An organic radical with 7 nuclei, in a field

An electron spin 1/2 has H = 70 Sᶻ + Σ A S·I (model values, MHz) with 1 × ¹³C (I = 1/2, A = 50), 2 × ¹H (I = 1/2, A = 24) and 4 × ¹⁹F (I = 1/2, A = 10). Bound the lowest energy E at M = Sᶻ + Σ Iᶻ = 0 and 1.

Bounds are rounded outwards (lower ones down, upper ones up), and the pieces' minima and the coefficients in Hψ/ψ are rounded down. Gains and percentages come from the printed bounds.

A star of bonds has no sign problem, so by Perron–Frobenius each group's total spin K is maximal in the lowest state, K = (1/2, 1, 2). Give each a piece A S·K + βSᶻ − μm, with m = Sᶻ + Kᶻ. These sum to H − μM if Σβ = 70 + 2μ, and then E ≥ μM + the sum of their minima. Their lower Breit–Rabi levels are −A/4 − μm − ½√(A²(K+½)² + 2Aβm + β²), or AK/2 ± β/2 − μm in the stretched states m = ±(K+½). With μ = 0, β = (46, 20, 4) gives E ≥ −46.471 − 29.324 − 16.294 = −92.089 at every M.

Barta's bound is E ≥ min Hψ/ψ for any ψ > 0, with the off-diagonal elements made negative. View a group as 2K qubits with n up, and take ψ = Π zⁿ. To the diagonal energy, flip-flops add −Σ|A|z(2K − n)/2 with the electron up, and −Σ|A|n/(2z) with it down.

M = 0. The basis state Sᶻ = −1/2, Kᶻ = (1/2, 1, −1) gives E ≤ −(70 + 50×1/2 + 24×1 − 10×1)/2 = −54.5. With μ = −4 the minima are:
  A = 50, β = 29, at m = 0: −12.5 − ½√(50² + 29²) ≥ −41.401
  A = 24, β = 13, at m = 1/2: −6 + 2 − ½√(36² + 312 + 13²) ≥ −25.078
  A = 10, β = 20, at m = −1/2: −2.5 − 2 − ½√(25² − 200 + 20²) ≥ −18.862
So E ≥ −41.401 − 25.078 − 18.862 = −85.341. With z = (1.8, 1.8, 1.8), Hψ/ψ is at least:
  electron up, Σn = 3: −123.7 + 70n₁ + 33.6n₂ + 14n₃, least at (0, 0, 3): −81.7
  electron down, Σn = 4: −0.5 − 38.889n₁ − 18.667n₂ − 7.778n₃, least at (1, 2, 1): −84.501
So E ≥ −84.501 by Barta. Diagonalizing 12 states certifies [−66.093, −66.092], with ⟨Kᶻ⟩ ≈ (0.38, 0.78, −0.78).

M = 1. The basis state Sᶻ = −1/2, Kᶻ = (1/2, 1, 0) gives E ≤ −(70 + 50×1/2 + 24×1)/2 = −59.5. With μ = −3 the minima are:
  A = 50, β = 34, at m = 0: −12.5 − ½√(50² + 34²) ≥ −42.733
  A = 24, β = 11, at m = 1/2: −6 + 1.5 − ½√(36² + 264 + 11²) ≥ −25.000
  A = 10, β = 19, at m = 1/2: −2.5 + 1.5 − ½√(25² + 190 + 19²) ≥ −18.147
So E ≥ −42.733 − 25.000 − 18.147 − 3 = −88.88. With z = (2.08, 2.19, 6.65), Hψ/ψ is at least:
  electron up, Σn = 4: −237.06 + 77n₁ + 38.28n₂ + 38.25n₃, least at (0, 0, 4): −84.06
  electron down, Σn = 5: −0.5 − 37.02n₁ − 17.48n₂ − 5.752n₃, least at (1, 2, 2): −83.984
So E ≥ −84.06 by Barta. Diagonalizing 11 states certifies [−70.255, −70.254], with ⟨Kᶻ⟩ ≈ (0.41, 0.85, 0.14).

Each bound's distance from the upper end of E's enclosure, relative to that end's gain below the basis state. The last two bounds optimize a log ψ that is quadratic in the n's:
M | gain | pieces | Barta | quadratic, lower | quadratic, upper
0 | 11.592 | 166% | 159% | −67.28 (10%) | −66.032 (0.52%)
1 | 10.754 | 173% | 128% | −71.11 (8.0%) | −70.231 (0.21%)